Closed-walk bounds for the Γ-matrix Kitaev model on a partly triangle-decorated lonsdaleite lattice, K = (2, 3, 3)

Spins 3/2, each with five anticommuting Hermitian matrices Γ that square to 1, sit on the infinite lonsdaleite lattice with an extra site joined to both ends of each bond of one kind. Its 3D cell has six sites (A1 to A4, B1, B2), and A2(−1,0,0) is A2 shifted by (−1,0,0) cells. Each cell's twelve bonds form three symmetry classes:
class 1, K₁ = 2: A1–A2, A1–A2(−1,0,0), A1–A2(0,1,0), A3–A4(0,0,−1), A3–A4(1,0,−1), A3–A4(0,−1,−1) (original bonds, making sheets)
class 2, K₂ = 3: A1–A4, A2–A3 (original bonds, making dimers)
class 3, K₃ = 3: A1–B1, A2–B2, A3–B2, A4–B1 (making three-site paths)
A site uses a different Γ for each of its bonds in H = Σ K ΓᵢΓⱼ. Bound the ground-state energy per site, e, without assuming a flux sector.

Bounds are rounded outwards (lower ones down, upper ones up). Gaps come from the printed bounds.

Kitaev's mapping turns H into free Majorana fermions with conserved bond signs uᵢⱼ = −uⱼᵢ = ±1. For the best signs, e = −⟨|ε|⟩/2, averaged over the eigenvalues ε of Mᵢⱼ = iKuᵢⱼ. Row sums show |ε| ≤ 12. The moments μₙ = ⟨εⁿ⟩ count closed walks, and odd loops cancel against their reverses. Let w₁, w₂, w₃, w₄ be the mean product of iu around these loops, from −1 (π flux) to 1:
w₁: A1–A2–A1(1,0,0)–A4(1,0,0)–A3(0,0,1)–A4, six hexagons a cell
w₂: A1–A2–A1(1,0,0)–A2(1,1,0)–A1(1,1,0)–A2(0,1,0), two hexagons a cell
w₃: A1–A2–A1(1,0,0)–B1(1,0,0)–A4(1,0,0)–A3(0,0,1)–A4–B1, six octagons a cell
w₄: A1–A4–A3(0,0,1)–A4(1,0,0)–A1(1,0,0)–A2(1,1,0)–A1(1,1,0)–A2(0,1,0), twelve octagons a cell
With ΣK² = 30 at A1 and 18 at B1,
  μ₂ = 26
  μ₄ = 1222
  μ₆ = 67810 + 1728w₁ + 256w₂
  μ₈ = 4105718 + 336384w₁ + 53248w₂ + 20736w₃ + 18432w₄
  μ₁₀ = 262252306 + 43162560w₁ + 7280640w₂ + 3784320w₃ + 4561920w₄ + 1207040v
where −1 ≤ v ≤ 1 averages the 108 further loops a cell that 10 steps can trace.

Cauchy–Schwarz gives e ≥ −√μ₂/2 ≥ −2.5496. An even polynomial that touches t = |ε| from above at 3 and 8 uses more:
  83520 + 13465t² − 170t⁴ + t⁶ − 63888t = (t − 3)²(t − 8)²(145 + 22t + t²) ≥ 0.
Averaging gives 63888⟨|ε|⟩ ≤ 293680 + 1728w₁ + 256w₂, which is at most 295664, at w₁ = 1 and w₂ = 1. So e ≥ −18479/7986 > −2.3140.

For a trial sector, take u = 1 along each bond as listed, but −1 on A1–A2(−1,0,0), A3–A4(0,0,−1), A3–A4(0,−1,−1), A4–B1, A1(0,1,0)–A2(−1,1,0), A3(0,1,0)–A4(1,1,−1) and A2(0,1,0)–A3(0,1,0), repeated by (1,2,0), (1,0,0) and (0,0,1). Then w₁ = 1, w₂ = 1, w₃ = −1/3 and w₄ = 1, and this sector has μ₄ = 1222 and μ₆ = 69794. Hölder's inequality gives e ≤ −√(μ₂³/μ₄)/2 ≤ −1.8962, and polynomials under |ε| of degree 8, 12 and 32 give −2.0599, −2.1111 and −2.1812. An uncertified band sum is −2.1980.

Any even polynomial above |ε| on [0, 12] bounds e from below once every loop is given its worst flux. A linear program picks one of each degree, and Sturm's theorem checks it. The last two columns describe the uncertified optimum, and like the gap they use the loop relations.
degree | loop types | e ≥ | with loop relations | relative gap to −2.1812 | touches at t | w₁, w₂, w₃, w₄
2 | 0 | −2.5496 | −2.5496 | 17% | 5.1 | –
4 | 0 | −2.4508 | −2.4508 | 12% | 4.6, 12.0 | –
6 | 2 | −2.3119 | −2.3119 | 6.0% | 3.1, 7.7 | 1, 1
8 | 4 | −2.2940 | −2.2906 | 5.0% | 2.8, 7.4, 12.0 | 1, 1, −0.33, 1
10 | 14 | −2.2526 | −2.2471 | 3.0% | 2.1, 6.2, 8.9 | 1, 1, −0.33, 1
12 | 52 | −2.2489 | −2.2399 | 2.7% | 1.9, 6.0, 8.7, 12.0 | 1, 1, −0.33, 1
14 | 276 | −2.2419 | −2.2256 | 2.0% | 1.7, 5.3, 7.6, 9.0 | 0.56, 0.33, −0.33, 0.26
Loops of types 1 and 2 merge into one of type 4, whose sign is their product. That relation requires w₁ + w₂ − w₄ ≤ 1. Without the relations, the optimum at degree 8 has w₁ = 1, w₂ = 1 and w₄ = −1, which makes the left side 3.

The best lower bound is the table's entry for degree 14 with loop relations, from a separate polynomial that isn't printed. So −2.2256 ≤ e ≤ −2.1812. The 0.0444 between the bounds is too wide for this energy argument to fix the sign of w₁, w₂ or w₃. Only w₁, w₂ and w₃ were tested in this way.